Two electrons in an elliptic quantum dot in a magnetic field

Two electrons in a trap with frequencies 1 and 2, and a magnetic field of cyclotron frequency 1.5, have the relative Hamiltonian H = p² + ¼[1.5625x² + 4.5625y²] − 0.75L + λ/r on ℝ², in oscillator units, with λ = 2 and L the angular momentum. E₁ ≤ E₂ ≤ … are its triplet levels that are odd under inversion.

Bounds, including ρ, are rounded outwards (lower ones down, upper ones up), and the starting bound on E₆ is lowered by a further 0.001. Gaps come from the printed numbers.

At λ = 0 the modes have frequencies ½[√(3² + 1.5²) ∓ √(1² + 1.5²)], so the levels 0.77566(i + ½) + 2.57844(j + ½), with i + j odd, begin with 2.4527 at (1, 0), 4.0040 at (3, 0), 4.2555 at (0, 1), 5.5554 at (5, 0), 5.8068 at (2, 1) and 7.1067 at (7, 0). The tangent 2/r ≥ 3/1.99 − r²/1.99³ takes 0.5076 off each squared trap frequency, leaving modes 0.5378 and 2.4384. So E₁ ≥ 3.533 from 1.5075 + 1.5 × 0.5378 + 0.5 × 2.4384 and E₂ ≥ 4.609 from 1.5075 + 3.5 × 0.5378 + 0.5 × 2.4384.

Trial functions are rᵏ exp(ilθ) exp(−0.4r²), with θ the angle from the x axis and |l| ≤ k ≤ D. H sends rᵏ to (l² − k²)rᵏ⁻² + λrᵏ⁻¹ + (1.6k + 1.6 − 0.75l)rᵏ + (0.500625 − 0.75 cos²θ)rᵏ⁺², and between l = −1, 1 and 3, cos²θ has diagonal 1/2, 1/2, 1/2 and couplings 1/4 and 1/4.

Levels rise with λ, and if Eₙ₊₁ ≥ ρ, a state with mean η < ρ and variance σ² proves Eₙ ≥ η − σ²/(ρ − η). So start from E₆ ≥ 7.105, and raise λ while the Ritz value of E₅ (D = 28) stays under that.
λ | Ritz values just below η | η − σ²/(ρ − η) | from here on
2 | 3.78, 5.03, 5.78, 6.38 | 6.9266 − (1.5×10⁻⁹)/(7.105 − 6.9266) | E₅ ≥ 6.926
2 | 3.78, 5.03, 5.78 | 6.3814 − (3.8×10⁻⁸)/(6.926 − 6.3814) | E₄ ≥ 6.381

At λ = 2, take ρ = 6.381. On the lowest three Ritz vectors, each negative eigenvalue μ of H − ρ against (H − ρ)² gives one of Lehmann's lower bounds ρ + 1/μ, from E₃ down. E₁'s gap is relative to its Coulomb shift 1.33.
D | functions | E₃ | E₂ | E₁ | σ² for E₁ | gap | time
4 | 12 | [5.700, 5.794] | [4.42, 5.63] | [3.65, 3.85] | 0.16 | 15% | 10 ms
6 | 24 | [5.7729, 5.7825] | [4.83, 5.19] | [3.773, 3.795] | 0.041 | 1.7% | 10 ms
8 | 40 | [5.7772, 5.7810] | [4.94, 5.07] | [3.7822, 3.7856] | 0.0077 | 0.26% | 20 ms
12 | 84 | [5.77947, 5.78011] | [5.0209, 5.0267] | [3.784137, 3.784194] | 0.00015 | 0.0043% | 40 ms
16 | 144 | [5.780022, 5.780048] | [5.02550, 5.02564] | [3.78417724, 3.78417790] | 1.7×10⁻⁶ | 5.0×10⁻⁵% | 80 ms
24 | 312 | [5.780046241, 5.780046249] | [5.025615620, 5.025615641] | [3.784177763, 3.784177764] | 1.2×10⁻¹⁰ | 7.5×10⁻⁸% | 0.22 s
For E₁ alone, ρ = 4.609 would have served too. E₁'s trial state has weights 0.0016, 0.0755, 0.7275, 0.1699, 0.0228, 0.0024, 0.0002 in l = −3, −1, 1, 3, 5, 7, 9, and under 0.0001 in each other l.